Five neutrons in the 0i13/2 shell with an attraction in J = 2 pairs alone: bounds on the ground state

Five neutrons occupy one j = 13/2 orbit, a finite basis of 14 states. In MeV,
H = −n₂,
where n_J counts the pairs of angular momentum J = 0, 2, …, 12. The lowest level thus has as many J = 2 pairs as its quantum numbers permit. Bound E, the lowest of the 102 levels with any total spin I.

Bounds are rounded outwards (lower ones down, upper ones up), and the certificate's collected terms down. Gaps and percentages come from the printed numbers.

⟨H⟩ depends only on the mean n_J ≥ 0, so minimizing it under any conditions that every state obeys bounds E from below. There are 5·4/2 = 10 pairs, so E ≥ 10·(−1) = −10. That minimum has n₂ = 10.

The square of the rank-k multipole operator (k = 1, …, 13) can't be negative. Recoupled into pairs, it is G_k = 5 + 2 Σ R_k(J) n_J ≥ 0, with R_k(J) = −14{13/2 13/2 J; 13/2 13/2 k} (a 6j symbol). With v particles unpaired (the seniority), the quasi-spin Casimir gives n₀ = (5 − v)(11 − v)/28. The levels divide into 1 with v = 1, 20 with v = 3 and 81 with v = 5, so n₀ ≤ 10/7.

Of these 14 inequalities the minimum violates five. Each step imposes the violated one that raises the bound most. Only the closest runners-up are named, and bounds come from the unrounded minima.
1. G₁₃ ≈ 5 − 2 n₀ − 1.3 n₂ − 0.4673 n₄ − 0.0885 n₆ − 0.008 n₈ − 0.0003 n₁₀ − 3×10⁻⁶ n₁₂ is −8 there. Imposing G₁₃ ≥ 0 gives E ≥ −3.85, at n₂ ≈ 3.85 and n₁₂ ≈ 6.15. In its place, G₁ (which was −14) would give −5.53, G₃ (which was −8.0) would give −6.24 and G₁₀ (which was −4.6) would give −8.45.
2. G₃ = 5 − (48620 n₀ + 31603 n₂ + 2105 n₄ − 19994 n₆ − 16654 n₈ + 10725 n₁₀ + 17303 n₁₂)/24310 is −4.38 there. Imposing G₃ ≥ 0 gives E ≥ −3.84, at n₂ ≈ 3.83, n₈ ≈ 2.40 and n₁₀ ≈ 3.77. In its place, G₅ (which was −1.6) would give −3.85.
3. G₁₀ = 5 + (50388 n₀ − 24225 n₂ + 14877 n₄ − 2910 n₆ − 17610 n₈ − 3607 n₁₀ − 117 n₁₂)/25194 is −0.900 there. Imposing G₁₀ ≥ 0 gives E ≥ −3.76, at n₂ ≈ 3.76, n₆ ≈ 1.24, n₈ ≈ 0.953 and n₁₀ ≈ 4.05. In its place, G₁ (which was −2.5) would give −3.79.
4. G₁ = 5 − (390 n₀ + 366 n₂ + 310 n₄ + 222 n₆ + 102 n₈ − 50 n₁₀ − 234 n₁₂)/195 is −2.9 there. Imposing G₁ ≥ 0 gives E ≥ −3.67, at n₂ ≈ 3.662, n₆ ≈ 1.035, n₈ ≈ 1.922 and n₁₂ ≈ 3.381. In its place, G₈ (which was −0.90) would give −3.76.
5. G₅ = 5 − (184756 n₀ + 39083 n₂ − 81415 n₄ − 2886 n₆ + 64614 n₈ − 60159 n₁₀ + 73931 n₁₂)/92378 is −0.567 there. Imposing G₅ ≥ 0 gives E ≥ −3.61, at n₂ ≈ 3.60, n₆ ≈ 0.918, n₈ ≈ 1.93, n₁₀ ≈ 0.473 and n₁₂ ≈ 3.08.
Now all 14 hold, and G₁₃ is no longer tight. For a certificate, subtract the conditions with rounded multipliers, collect terms, and give all 10 pairs the lowest coefficient:
H ≥ H − 0.336 G₃ − 0.0547 G₁₀ − 0.257 G₁ − 0.11 G₅
≥ −3.7885 + 1.2966 n₀ + 0.0183 n₂ + 0.3084 n₄ + 0.0191 n₆ + 0.0194 n₈ + 0.0185 n₁₀ + 0.0190 n₁₂
≥ −3.7885 + 10·0.0183 ≥ −3.61.
Leaving out one group at a time, the linear program falls to −8.33 without the odd-rank G_k and to −3.64 without the even-rank G_k, and can spare seniority.

Trial states in this sector bound E from above. The one of seniority 1, with n_J ≈ 1.43, 0.48, 0.86, 1.24, 1.62, 2.00, 2.38, gives E ≤ −0.47. The best vector in 102 determinants (10 ms), with n_J ≈ 0.01, 2.37, 0.93, 1.66, 0.93, 1.15, 2.95, gives E ≤ −2.37. The best vector's excess of 1.24 MeV over −3.61 comes from the certificate's terms (multiplier times value in the unrounded state), led by 0.336·1.23 for G₃ (33%), 0.11·2.59 for G₅ (23%), 0.2901·0.931 for n₄ (22%), 0.257·0.508 for G₁ (11%) and 0.0547·2.26 for G₁₀ (10%).

For O of the form a†a†a† (T1) or a†a†a (T2), the three-body terms of O†O + OO† ≥ 0 cancel, which leaves 34 matrix conditions on the n_J, of size ≤ 7. Step 5 violates 15, above all T2 at rank 7/2. That one implies −59 n₀ − 64 n₂ + 181 n₄ + 64 n₆ − 36 n₈ + 85 n₁₀ − 38 n₁₂ ≥ 0, where step 5 has −318, and this cut alone gives −3.22. With all 34, a minimum (uncertified) has n_J ≈ 0.00, 2.68, 0.58, 1.93, 0.89, 1.13, 2.78.
conditions | E ≥ | gap | time
sum rules | −10.00 | 419% | <1 ms
linear program | −3.61 | 68% | 1 ms
+ T1 | −3.58 | 66% | 20 ms
+ T2 | −2.69 | 18% | 40 ms
Gaps to the upper bound are shares of the 1.82 MeV of binding below −0.55, the mean energy of all states. So −2.69 ≤ E ≤ −2.37 MeV, with the lower bound from the T2 row, whose own certificate isn't printed.

Adding ⟨H⟩ ≤ −2.37 and extremizing each n_J encloses its mean in the true lowest state.
J | linear program | + T1, T2
0 | 0.00 to 0.88 | 0.00 to 0.32
2 | 2.37 to 3.61 | 2.37 to 2.69
4 | 0.00 to 2.67 | 0.00 to 1.53
6 | 0.00 to 4.16 | 0.12 to 3.56
8 | 0.00 to 4.38 | 0.01 to 2.65
10 | 0.00 to 5.69 | 0.42 to 2.90
12 | 0.00 to 5.26 | 1.42 to 3.44
An average state has n₂ = 50/91, so the lowest one has at least 4.3 times as many J = 2 pairs.